Ten impenetrable particles of unequal masses

Point particles of masses 4, 3, 4, 1, 6, 4, 4, 4, 4 and 6 keep that order in a hard box of length 1. H = −Σ(1/mᵢ)∂ᵢ², and ψ vanishes at every contact, so this is a billiard in a 10-simplex. Bound its ground energy E, in units of π².

Bounds are rounded outwards (lower ones down, upper ones up). Percentages come from the printed bounds.

Equal masses m are free fermions with E = 385/m, and adding mass lowers E, so 385/6 ≤ E ≤ 385.

Let s₀, …, s₁₀ be the gaps. Their product φ is positive, and its local energy Hφ/φ, whose minimum is a lower bound (Barta), is 1/(2s₀s₁) + 2/(3s₁s₂) + 1/(2s₂s₃) + 2/(s₃s₄) + 1/(3s₄s₅) + 1/(2s₅s₆) + 1/(2s₆s₇) + 1/(2s₇s₈) + 1/(2s₈s₉) + 1/(3s₉s₁₀). Apply AM–GM with the weights (5, 4, 3, 8, 2, 4, 4, 4, 4, 4)/42. The resulting monomial is least at s = (5, 9, 7, 11, 10, 6, 8, 8, 8, 8, 4)/84, so π²E ≥ 8×42³/(4⁴·5⁵·6⁶·7⁷·8⁴⁰·9⁹·10¹⁰·11¹¹·12⁹·16¹⁶·20⁵·24⁴)^(1/42), or E ≥ 68.27.

Dropping the kinetic energy of every (k + 1)-th particle turns it into a wall that may stand anywhere. A block between walls costs e/length², and by Hölder the blocks together cost at least (Σ∛e)³. Unequal blocks are triangles and tetrahedra, certified by finite elements. Their e and all cube roots are rounded down.

k | frozen particles | blocks' masses and e | cost
1 | 1, 3, 5, 7, 9 | (3) 1/3; (1) 1; (4) 1/4; (4) 1/4; (6) 1/6 | (0.693 + 1 + 0.629 + 0.629 + 0.550)³ ≥ 42.91
1 | 2, 4, 6, 8, 10 | (4) 1/4; (4) 1/4; (6) 1/6; (4) 1/4; (4) 1/4 | (0.629 + 0.629 + 0.550 + 0.629 + 0.629)³ ≥ 28.82
2 | 1, 4, 7, 10 | (3, 4) 1.450; (6, 4) 1.031; (4, 4) 5/4 | (1.131 + 1.010 + 1.077)³ ≥ 33.32
2 | 2, 5, 8 | (4) 1/4; (4, 1) 2.812; (4, 4) 5/4; (4, 6) 1.031 | (0.629 + 1.411 + 1.077 + 1.010)³ ≥ 70.29
2 | 3, 6, 9 | (4, 3) 1.450; (1, 6) 2.475; (4, 4) 5/4; (6) 1/6 | (1.131 + 1.352 + 1.077 + 0.550)³ ≥ 69.42
3 | 1, 5, 9 | (3, 4, 1) 6.896; (4, 4, 4) 7/2; (6) 1/6 | (1.903 + 1.518 + 0.550)³ ≥ 62.61
3 | 2, 6, 10 | (4) 1/4; (4, 1, 6) 5.466; (4, 4, 4) 7/2 | (0.629 + 1.761 + 1.518)³ ≥ 59.68
3 | 3, 7 | (4, 3) 1.450; (1, 6, 4) 5.857; (4, 4, 6) 3.062 | (1.131 + 1.802 + 1.452)³ ≥ 84.31
3 | 4, 8 | (4, 3, 4) 3.835; (6, 4, 4) 3.062; (4, 6) 1.031 | (1.565 + 1.452 + 1.010)³ ≥ 65.30

Each particle moves in k of its k + 1 rows, so E ≥ 42.91 + 28.82 ≥ 71.73, E ≥ (33.32 + 70.29 + 69.42)/2 ≥ 86.51 and E ≥ (62.61 + 59.68 + 84.31 + 65.30)/3 ≥ 90.63. From above, try Πsᵃ, with a power a for each gap.

gap | adjacent Σ1/m | a | Σ(1/m)/(2a − 1) | mean s
s₀ | 1/4 | 5/4 | 1/6 | 3.5/43.5 = 0.080
s₁ | 1/4 + 1/3 = 7/12 | 3/2 | 7/24 | 4/43.5 = 0.092
s₂ | 1/3 + 1/4 = 7/12 | 3/2 | 7/24 | 4/43.5 = 0.092
s₃ | 1/4 + 1 = 5/4 | 2 | 5/12 | 5/43.5 = 0.115
s₄ | 1 + 1/6 = 7/6 | 2 | 7/18 | 5/43.5 = 0.115
s₅ | 1/6 + 1/4 = 5/12 | 5/4 | 5/18 | 3.5/43.5 = 0.080
s₆ | 1/4 + 1/4 = 1/2 | 3/2 | 1/4 | 4/43.5 = 0.092
s₇ | 1/4 + 1/4 = 1/2 | 3/2 | 1/4 | 4/43.5 = 0.092
s₈ | 1/4 + 1/4 = 1/2 | 3/2 | 1/4 | 4/43.5 = 0.092
s₉ | 1/4 + 1/6 = 5/12 | 5/4 | 5/18 | 3.5/43.5 = 0.080
s₁₀ | 1/6 | 1 | 1/6 | 3/43.5 = 0.069

With Σ(2a + 1) = 43.5 and the fourth column's sum, Dirichlet's integral gives π²E ≤ 42.5×41.5×(109/36)/4. A polynomial factor improves on it:

degree | terms | E ≤ | excess over 90.63 | time
0 | 1 | 135.3 | 49% | 8 ms
1 | 11 | 133.8 | 48% | 10 ms
2 | 66 | 123.3 | 36% | 20 ms
3 | 286 | 120.5 | 33% | 0.2 s

So 90.63 ≤ E ≤ 120.5, where the lower bound is that of k = 3. The last trial state has the mean gaps (0.071, 0.094, 0.095, 0.122, 0.120, 0.084, 0.090, 0.089, 0.089, 0.083, 0.063).